Delsarte–Yudin bounds for 48 pure states on ℂP⁵ with the inverse-cube repulsion 1/r³

N = 48 pure states of a system with 6 levels act as classical particles. Unit vectors x and y have the distance r = √(1 − |⟨x,y⟩|²). The energy E sums 1/r³ over all 1128 pairs, and E₀ is its minimum.

Bounds are rounded outwards (lower ones down, upper ones up). Gaps come from the printed bounds.

With t = |⟨x,y⟩|², a pair has f(t) = 1/(1 − t)^(3/2). The zonal polynomials of ℂP⁵ are P₁ = (6t − 1)/5, P₂ = (28t² − 14t + 1)/15, P₃ = (120t³ − 108t² + 24t − 1)/35, P₄ = (495t⁴ − 660t³ + 270t² − 36t + 1)/70, … By the addition theorem, each structure factor S_k = 1 + (1/24) Σ_pairs P_k(t) is a sum of squares. For h = Σ c_k P_k,
E = 1152 c₀ − 24 h(1) + Σ_pairs (f − h) + 24 Σ_(k≥1) c_k S_k,
so E₀ ≥ 1152 c₀ − 24 h(1) if h ≤ f and c₁, c₂, … ≥ 0.

Where should h touch f? The uniform moments are ⟨t^j⟩ = 1/6, 1/21, 1/56, … If S₁ to S_m vanished, a particle's 47 partners would have Σ t^j = 48⟨t^j⟩ − 1 = 7, 9/7, −1/7, … up to j = m. Rule m, the Gauss or Radau quadrature for these sums, puts w partners at each root t of a polynomial. As f's derivatives are nonnegative, its Hermite interpolant there is an h ≤ f. Each has c_k ≥ 0, and proves E₀ ≥ 24 Σ w f. The last column is the rule's own 1 + Σ w P_(m+1)(t), which no real configuration can make negative. All entries are calculated from the unrounded t and w.
m | polynomial | t (w) | f(t) | lower bound | S_(m+1)
1 | 47t − 7 | 0.149 (47) | 1.274 | 1436.6 | −0.45
2 | t(49t − 9) | 0 (8.89), 0.184 (38.11) | 1.000, 1.356 | 1453.46 | 1.3
At m = 3, 56t² + 77t − 13 has a root outside (0, 1). Rule 2 has S₄ = 1.1, S₅ = 0.81, S₆ = 1.1, S₇ = 0.95, S₈ = 1.0, and nothing negative up to k = 14, so by duality those degrees add nothing.

For an explicit h of degree 2, round the nodes to 0, 0.2, 0.2 (doubled where h is tangent). Calculated unrounded and shown to 5 decimals, f's divided differences are
order 0: 1, 1.39754, 1.39754
order 1: 1.98771, 2.62039
order 2: 3.1634
h = 1 + 1.98771t + 3.1634t(t − 0.2)
= 1 + 1.35503t + 3.1634t²
= 1.37648 + 2.44728 P₁ + 1.69468 P₂.
Here f − h = t(t − 0.2)² f⁽³⁾(ξ)/6 ≥ 0, h(1) = 5.5184 and E₀ ≥ 1453.2.

The best of 1000 numerical descents has, numerically, 48 inequivalent sites, with t from 5×10⁻⁵ to 0.275. Its verified energy gives 1453.46 ≤ E₀ ≤ 1455.19. Random positions average 1611.4, so the correlation energy (the amount that the upper bound saves) is 156.2. Relative to the correlation energy, the gap is 12% at degree 1 and 1.1% at 2.

Of the remaining gap of 1.73, Σ (f − h) supplies 89.2% (all shares are uncertified, and from unrounded values). Here the trial's pairs are assigned to the relaxed optimum's nearest shell in t:
r | partners, relaxed | partners, trial | share of gap
0.904 | 38.1 | 35.96 | 55.9%
1.000 | 8.89 | 11.04 | 33.3%
The S_k supply 10.8%. Forbidding P_k at degree 2 adds the last column to the relative gap. A 0 means zero within the solvers' tolerance.
k | c_k | relaxed S_k | trial S_k | share of gap | loss
1 | 2.41 | 0 | 3.1×10⁻⁵ | 0.1% | 208%
2 | 1.62 | 0 | 0.0048 | 10.7% | 11%

No slack term can exceed the gap, so a ground state has every r ≥ 0.58 (by interval bounds on the last f − h; the trial's least is 0.852) and S₁ ≤ 1.73/(24c₁) ≤ 0.030.